A two-electron InSb quantum dot in a magnetic field

Two electrons move in a continuous plane with ħω₀ = 2 meV of parabolic confinement and a perpendicular field of 0.7 T. InSb is modelled by one band with m* = 0.014, dielectric constant 16.8 and |g*| = 51, taking 1 hartree = 27211.4 meV and μ_B = 0.057884 meV/T as exact. Is the ground state a singlet or a triplet?

Bounds on ε, on energies and on the fields at which levels change order are rounded outwards (lower ones down, upper ones up). Percentages come from the printed bounds.

In meV, ½ħω_c = 0.057884 × 0.7/0.014 = 2.89420, ħω = √(2² + 2.89420²) = 3.51801, and the effective hartree is 27211.4 × 0.014/16.8² = 1.34977. So the relative motion is p² + r²/4 + λ/r with λ = √(1.34977/3.51801) = 0.619414. If λ/r raises its lowest level of angular momentum m by ε, the energy is 3.51801(2 + m + ε) − 2.89420m, less 51 × 0.057884 × 0.7 = 2.0665 for the triplets of odd m. Only m ≥ 0 can win.

In the free state, Bazley gives ε ≥ min(λ/⟨r⟩, 2), and first order ε ≤ λ⟨r⟩/(2m + 1). The tangent 1/r ≥ 3/2a − r²/2a³ leaves an oscillator.
m | ⟨r⟩ | Bazley | a | tangent | first order
0 | √(π/2) | 0.494 | 1.6 | 0.5807 + 1(√0.6976 − 1), so 0.415 | 0.777
1 | (3/2)√(π/2) | 0.329 | 2.1 | 0.4424 + 2(√0.8662 − 1), so 0.303 | 0.389
2 | (15/8)√(π/2) | 0.263 | 2.5 | 0.3716 + 3(√0.9207 − 1), so 0.250 | 0.292

Now let f be that state times n powers of r. Rayleigh–Ritz gives upper bounds, and the inner projection λ/r ≥ λ|g⟩⟨g|r|g⟩⁻¹⟨g|, on the functions g = (free Hamiltonian − energy)f, gives lower ones.
m | at λ = 0 | simple bounds | n = 8
0 | 7.036 | [8.773, 9.770] | [9.38464, 9.38465]
1 | 5.593 | [6.750, 6.962] | [6.91693, 6.91694]
2 | 8.284 | [9.208, 9.311] | [9.29313, 9.29314]
The tangent at a = 2.9 puts m = 3 above 7.606 even with the Zeeman term, and rises by about 0.53 for each further m. So the ground state is the m = 1 triplet, with the m = 2 singlet 2.37619 to 2.37621 meV higher. The simple bounds already decide among the listed m.

The first five m have these energies at other fields, where a higher m may lie lower.
B (T) | ħω | λ | m = 0 | m = 1 | m = 2 | m = 3 | m = 4
0 | √(4 + 0²) = 2.000 | 0.8215 | [5.699, 5.700] | [6.988, 6.989] | [8.757, 8.758] | [10.636, 10.637] | [12.558, 12.559]
0.175 | √(4 + 0.7236²) = 2.127 | 0.7966 | [6.014, 6.015] | [6.160, 6.161] | [7.842, 7.843] | [8.603, 8.604] | [10.443, 10.444]
0.35 | √(4 + 1.447²) = 2.469 | 0.7394 | [6.856, 6.857] | [6.027, 6.028] | [7.823, 7.824] | [7.676, 7.677] | [9.644, 9.645]
1.05 | √(4 + 4.341²) = 4.780 | 0.5314 | [12.350, 12.351] | [8.447, 8.448] | [11.615, 11.616] | [8.763, 8.764] | [12.179, 12.180]
1.4 | √(4 + 5.788²) = 6.124 | 0.4695 | [15.451, 15.452] | [10.210, 10.211] | [14.256, 14.257] | [10.241, 10.242] | [14.572, 14.573]
2.1 | √(4 + 8.683²) = 8.910 | 0.3892 | [21.755, 21.756] | [13.978, 13.979] | [19.889, 19.890] | [13.653, 13.654] | [19.913, 19.914]

These selected pairs of levels provably change order:
m | n | between (T) | width/upper end | time
0 and 1 | 2 | 0.1990 and 0.2002 | 0.60% | 0.28 s
0 and 1 | 3 | 0.19959 and 0.19966 | 0.035% | 0.24 s
0 and 1 | 4 | 0.19962 and 0.19963 | 0.0050% | 0.24 s
1 and 3 | 8 | 1.44751 and 1.44752 | 0.00069% | 0.31 s